BC₃²²⁺ as an irregular cluster: a two-sided bound from Temple's inequality, with the next level bounded by Sturmians

An electron moves around these fixed nuclei, with positions (x, y, z) in bohr:
  1: charge 5 at (−0.13, 0.02, −0.03)
  2: charge 6 at (−0.05, −0.05, 0.04)
  3: charge 6 at (0.1, −0.03, −0.03)
  4: charge 6 at (0.04, 0.07, 0.02)
E is the ground-state energy. In atomic units, without the constant repulsion between the nuclei, H = −∇²/2 + V, where V is the sum over the nuclei of −(charge)/(distance from the nucleus). Write Δ for ∇².
A variational calculation with many Gaussians gives E ≈ −126.92 (computed). It guides the search, but the proof does not rely on it. The task is to bound E from both sides, without a basis set. Proved bounds are rounded outwards at each step, and the window comes from the printed bounds.

Let E₁ be the next level. On these states (H − E)(H − E₁) ≥ 0, as no level lies between. For a trial state with mean ⟨H⟩ < E₁ and variance σ² = ⟨H²⟩ − ⟨H⟩², that gives
  ⟨H⟩ − σ²/(E₁ − ⟨H⟩) ≤ E ≤ ⟨H⟩ (Temple's inequality).
E₁ may be replaced by a proved lower bound that is still above ⟨H⟩, but not by a variational estimate, which is too high. So first bound E₁ from below.

Let T = (k² − ∇²)/2. By the Birman–Schwinger principle, H has as many levels below −k²/2 as −kT⁻¹V has eigenvalues above k. For one nucleus of charge Z, that operator's eigenvalues are Z/n, and its eigenfunctions are the Sturmians of shell n, which are hydrogen-like orbitals that all have the exponent k. Keep the shells n ≤ N on each nucleus, and raise its other eigenvalues to Z/(N + 1). In the inner product ⟨f|T|g⟩, that gives
  −kT⁻¹V ≤ C + F,
where the number C is the sum of Z/(N + 1) over the nuclei, and F is the sum of Z(1/n − 1/(N + 1)) times the projection on each shell that is kept. F has finite rank, so its eigenvalues are those of a small matrix of the Sturmians' overlaps. These are polynomials times exponentials, such as (1 + kR) exp(−kR) for two 1s Sturmians a distance R apart. If C plus F's second largest eigenvalue on these states is at most k, then E₁ ≥ −k²/2. Here are the smallest such k, rounded up, as shells are added:
  N | size of the matrix | C | k | F's two largest eigenvalues | −k²/2, rounded down
  1 | 4 | 11.500 | 14.2 | 5.870, 2.634 | −100.82
  2 | 20 | 7.667 | 12.3 | 9.897, 4.595 | −75.65
  3 | 56 | 5.750 | 12 | 11.872, 6.245 | −72.00
At k = 12, the condition was verified in interval arithmetic, which proves E₁ ≥ −72.

Terms that are alike share a coefficient, and are written as sums:
  Σ is over all the nuclei
  Σ_A is over nucleus 1
  Σ_B is over nucleus 2
  Σ_D is over nucleus 4
  Σ_K is over the pair (1, 2), 0.13 apart
  Σ_L is over the pair (2, 3), 0.17 apart
  Σ_M is over the pair (2, 4), 0.15 apart
  Σ_N is over the pair (3, 4), 0.13 apart
  Σ_O is over the pair (1, 4), 0.18 apart
  Σ_T is over the triple (1, 2, 4)
  Σ_U is over the triple (2, 3, 4)
Inside a sum, a, b and d are the electron's distances from the first, second and third nucleus. So |∇a| = 1 and Δa = 2/a, and c = ∇a·∇b is the cosine of the angle between the directions to the two nuclei. Also r² = x² + y² + z².

Now take ψ = P, with P a combination of Slater-like functions, so that Hψ = VP − ΔP/2. The variance is the mean square of Hψ/ψ − ⟨H⟩, the deviation of the local energy. The tables of regions show where that is large, but do not steer the search. Each round scans a fixed list of functions, with exponents and constants sized from the variational calculation, skipping any that are nearly combinations of those in use. Of the candidates that do not raise ⟨H⟩ too far, it keeps the one that gives the least σ². The others shown are sampled afterwards, favouring a low σ² or ⟨H⟩ but leaving out near-ties with the one kept. These rounds are only computed, and the last state is then treated rigorously.

Using the computed E, draw an exponent at random near 0.9√(−2E), and round it. Start with equal orbitals on all the nuclei, P = Σ(exp(−14a)).
Then ⟨H⟩ ≈ −123 and σ² ≈ 2900. Temple's correction is about 2900/51 ≈ 57.

Round 1. The variance comes from these regions:
  region | probability | share of σ² | mean deviation there
  within 0.05 of nucleus 1 | 4% | 35% | 100
  within 0.05 of nucleus 2 | 4% | 14% | 38
  within 0.05 of nucleus 3 | 4% | 20% | 70
  within 0.05 of nucleus 4 | 4% | 15% | 43
  in between | 79% | 16% | −12
  over 0.2 from every nucleus | 5% | under 0.5% | 1
Some of the candidates have these Laplacians:
  f = Σ_L(b² exp(−14a)), Δf = Σ_L((6 − 28b²/a + 196b² − 56bc) exp(−14a)).
  f = Σ_L(exp(−14b)/(0.1 + a)), Δf = Σ_L((−28/(b(0.1 + a)) + 196/(0.1 + a) − 2/(a(0.1 + a)²) + 28c/(0.1 + a)² + 2/(0.1 + a)³) exp(−14b)).
  f = exp(−20√(0.05 + r²)), Δf = (400r²/(0.05 + r²) + 20r²/((0.05 + r²)√(0.05 + r²)) − 60/√(0.05 + r²)) exp(−20√(0.05 + r²)).
  f = Σ_D(a exp(−14a)), Δf = Σ_D((2/a − 56 + 196a) exp(−14a)).
With the coefficients that minimize σ² for each of the 90 candidates, the results include:
  function | its coefficient | ⟨H⟩ | σ²
  Σ_T((a + b + d) exp(−4.7a − 4.7b − 4.7d)) | 14 | −121.47 | 631
  Σ_L(b² exp(−14a)) | 12 | −121.74 | 2770
  Σ_L(exp(−14b)/(0.1 + a)) | no gain (meaning under about 1%)
  Σ_U(exp(−4.7a − 4.7b − 4.7d)) | 12 | −125.66 | 185
  exp(−20√(0.05 + r²)) | 120 | −126.44 | 178
  Σ_D(a exp(−14a)) | 11 | −123.27 | 1260
Keep exp(−20√(0.05 + r²)). Rounded, P = Σ(exp(−14a)) + 120 exp(−20√(0.05 + r²)).
Then ⟨H⟩ ≈ −126.4 and σ² ≈ 180. Temple's correction is about 180/54 ≈ 3.3.

Round 2. The variance comes from these regions:
  region | probability | share of σ² | mean deviation there
  within 0.05 of nucleus 1 | 2% | 35% | 25
  within 0.05 of nucleus 2 | 4% | 13% | −21
  within 0.05 of nucleus 3 | 3% | 5% | −8
  within 0.05 of nucleus 4 | 4% | 11% | −19
  in between | 82% | 35% | 2
  over 0.2 from every nucleus | 5% | 1% | −3.3
Some of the candidates have these Laplacians:
  f = Σ_M(exp(−7a − 7b)), Δf = Σ_M((−14/a − 14/b + 98 + 98c) exp(−7a − 7b)).
  f = Σ_B(exp(−14a)/(0.1 + a)), Δf = Σ_B((−28/(a(0.1 + a)) + 196/(0.1 + a) − 2/(a(0.1 + a)²) + 28/(0.1 + a)² + 2/(0.1 + a)³) exp(−14a)).
  f = Σ_L(exp(−2.8a − 11.2b)), Δf = Σ_L((−5.6/a − 22.4/b + 7.84(17 + 8c)) exp(−2.8a − 11.2b)).
  f = Σ_M(exp(−14a − 7b)), Δf = Σ_M((−28/a − 14/b + 245 + 196c) exp(−14a − 7b)).
  f = Σ_K(exp(−14a)/(0.3 + b)), Δf = Σ_K((−28/(a(0.3 + b)) + 196/(0.3 + b) − 2/(b(0.3 + b)²) + 28c/(0.3 + b)² + 2/(0.3 + b)³) exp(−14a)).
With the coefficients that minimize σ² for each of the 89 candidates, the results include:
  function | its coefficient | ⟨H⟩ | σ²
  Σ_U(exp(−4.7a − 4.7b − 4.7d)) | 4.9 | −126.61 | 71.3
  Σ_M(exp(−7a − 7b)) | 2.3 | −126.67 | 91.9
  Σ_B(exp(−14a)/(0.1 + a)) | 0.017 | −126.47 | 160
  Σ_L(exp(−2.8a − 11.2b)) | no gain
  Σ_M(exp(−14a − 7b)) | 1.2 | −126.61 | 122
  Σ_K(exp(−14a)/(0.3 + b)) | −0.17 | −126.55 | 118
Keep Σ_U(exp(−4.7a − 4.7b − 4.7d)). Rounded, P = Σ(exp(−14a)) + 90 exp(−20√(0.05 + r²)) + 5 Σ_U(exp(−4.7a − 4.7b − 4.7d)).
Then ⟨H⟩ ≈ −126.6 and σ² ≈ 72. Temple's correction is about 72/55 ≈ 1.3.

Round 3. The variance comes from these regions:
  region | probability | share of σ² | mean deviation there
  within 0.05 of nucleus 1 | 2% | 24% | within ±0.5
  within 0.05 of nucleus 2 | 4% | 16% | −14
  within 0.05 of nucleus 3 | 3% | 1% | 2.2
  within 0.05 of nucleus 4 | 4% | 5% | −7
  in between | 82% | 54% | 1
  over 0.2 from every nucleus | 5% | under 0.5% | 0.3
Some of the candidates have these Laplacians:
  f = Σ_O(exp(−14a)/(0.1 + b)), Δf = Σ_O((−28/(a(0.1 + b)) + 196/(0.1 + b) − 2/(b(0.1 + b)²) + 28c/(0.1 + b)² + 2/(0.1 + b)³) exp(−14a)).
  f = Σ_B(exp(−20a)), Δf = Σ_B((400 − 40/a) exp(−20a)).
  f = Σ_K(exp(−14b)/(0.1 + a)), Δf = Σ_K((−28/(b(0.1 + a)) + 196/(0.1 + a) − 2/(a(0.1 + a)²) + 28c/(0.1 + a)² + 2/(0.1 + a)³) exp(−14b)).
With the coefficients that minimize σ² for each of the 88 candidates, the results include:
  function | its coefficient | ⟨H⟩ | σ²
  Σ_O(exp(−14a)/(0.1 + b)) | −0.052 | −126.59 | 65.5
  Σ_B(exp(−20a)) | 0.16 | −126.66 | 64.3
  Σ_K(exp(−14b)/(0.1 + a)) | 0.075 | −126.71 | 55.9
  Σ_T(exp(−4.7a − 4.7b − 4.7d)) | 3.8 | −126.85 | 30.3
Keep Σ_T(exp(−4.7a − 4.7b − 4.7d)). Rounded, P = Σ(exp(−14a)) + 50 exp(−20√(0.05 + r²)) + 7 Σ_U(exp(−4.7a − 4.7b − 4.7d)) + 4 Σ_T(exp(−4.7a − 4.7b − 4.7d)).
Then ⟨H⟩ ≈ −126.85 and σ² ≈ 31. Temple's correction is about 31/55 ≈ 0.56.

Round 4. The variance comes from these regions:
  region | probability | share of σ² | mean deviation there
  within 0.05 of nucleus 1 | 2% | 32% | 8
  within 0.05 of nucleus 2 | 4% | 10% | −5
  within 0.05 of nucleus 3 | 3% | 6% | −7
  within 0.05 of nucleus 4 | 4% | 6% | −3
  in between | 82% | 44% | 0.3
  over 0.2 from every nucleus | 5% | 2% | 2.9
Some of the candidates have these Laplacians:
  f = Σ_N((b² − a²) exp(−40b)), Δf = Σ_N((80a²/b − 240b − 1600a² + 160ac + 1600b²) exp(−40b)).
  f = Σ_A(exp(−14a)/(0.3 + a)), Δf = Σ_A((−28/(a(0.3 + a)) + 196/(0.3 + a) − 2/(a(0.3 + a)²) + 28/(0.3 + a)² + 2/(0.3 + a)³) exp(−14a)).
  f = Σ_M((a² − b²) exp(−20a)), Δf = Σ_M((−120a + 40b²/a + 400a² − 400b² + 80bc) exp(−20a)).
  f = Σ_D(exp(−14a)/(0.1 + a)), Δf = Σ_D((−28/(a(0.1 + a)) + 196/(0.1 + a) − 2/(a(0.1 + a)²) + 28/(0.1 + a)² + 2/(0.1 + a)³) exp(−14a)).
With the coefficients that minimize σ² for each of the 87 candidates, the results include:
  function | its coefficient | ⟨H⟩ | σ²
  Σ_N((b² − a²) exp(−40b)) | −1.6 | −126.851 | 29.9
  Σ_O(exp(−14a)/(0.1 + b)) | −0.10 | −126.865 | 14.6
  Σ_A(exp(−14a)/(0.3 + a)) | −0.095 | −126.875 | 12.4
  Σ_M((a² − b²) exp(−20a)) | −6.7 | −126.865 | 24.9
  Σ_D(exp(−14a)/(0.1 + a)) | 0.0050 | −126.851 | 29.8
Keep Σ_A(exp(−14a)/(0.3 + a)). Rounded, P = Σ(exp(−14a)) + 54 exp(−20√(0.05 + r²)) + 4.3 Σ_U(exp(−4.7a − 4.7b − 4.7d)) + 3 Σ_T(exp(−4.7a − 4.7b − 4.7d)) − 0.1 Σ_A(exp(−14a)/(0.3 + a)).
Then ⟨H⟩ ≈ −126.88 and σ² ≈ 13. Temple's correction is about 13/55 ≈ 0.24.

Round 5. The variance comes from these regions:
  region | probability | share of σ² | mean deviation there
  within 0.05 of nucleus 1 | 2% | 8% | −5
  within 0.05 of nucleus 2 | 4% | 8% | −1.9
  within 0.05 of nucleus 3 | 3% | 14% | −4
  within 0.05 of nucleus 4 | 4% | 7% | −1.2
  in between | 82% | 60% | 0.3
  over 0.2 from every nucleus | 5% | 3% | 2.5
Some of the candidates have these Laplacians:
  f = Σ_M(exp(−11.2a − 2.8b)), Δf = Σ_M((−22.4/a − 5.6/b + 7.84(17 + 8c)) exp(−11.2a − 2.8b)).
  f = Σ_K(exp(−14a)/(0.1 + b)), Δf = Σ_K((−28/(a(0.1 + b)) + 196/(0.1 + b) − 2/(b(0.1 + b)²) + 28c/(0.1 + b)² + 2/(0.1 + b)³) exp(−14a)).
  f = Σ_O((b − a) exp(−14b)), Δf = Σ_O((−2/a + 2/b − 56 + 28a/b − 196a + 196b + 28c) exp(−14b)).
With the coefficients that minimize σ² for each of the 86 candidates, the results include:
  function | its coefficient | ⟨H⟩ | σ²
  Σ_M(exp(−11.2a − 2.8b)) | no gain
  Σ_K(exp(−14a)/(0.1 + b)) | 0.089 | −126.890 | 9.48
  Σ_K(exp(−14a)/(0.3 + b)) | 0.36 | −126.887 | 8.79
  Σ_T((a + b + d) exp(−4.7a − 4.7b − 4.7d)) | −0.57 | −126.884 | 12.0
  Σ_O((b − a) exp(−14b)) | no gain
Keep Σ_K(exp(−14a)/(0.3 + b)). Rounded, P = Σ(exp(−14a)) + 56 exp(−20√(0.05 + r²)) + 4.7 Σ_U(exp(−4.7a − 4.7b − 4.7d)) + 2.4 Σ_T(exp(−4.7a − 4.7b − 4.7d)) − 0.3 Σ_A(exp(−14a)/(0.3 + a)) + 0.36 Σ_K(exp(−14a)/(0.3 + b)).
Then ⟨H⟩ ≈ −126.89 and σ² ≈ 8.8. Temple's correction is about 8.8/55 ≈ 0.16.
One more round still finds a gain, but only five rounds were planned, so stop here.

For the last state kept, integration with interval arithmetic on boxes, with separate bounds at the nuclei and far away, gives −126.904 ≤ ⟨H⟩ ≤ −126.872 and σ² ≤ 8.94. Temple's correction is at most 8.94/54.8 ≤ 0.164, which proves −127.068 ≤ E ≤ −126.872, a window of 0.20.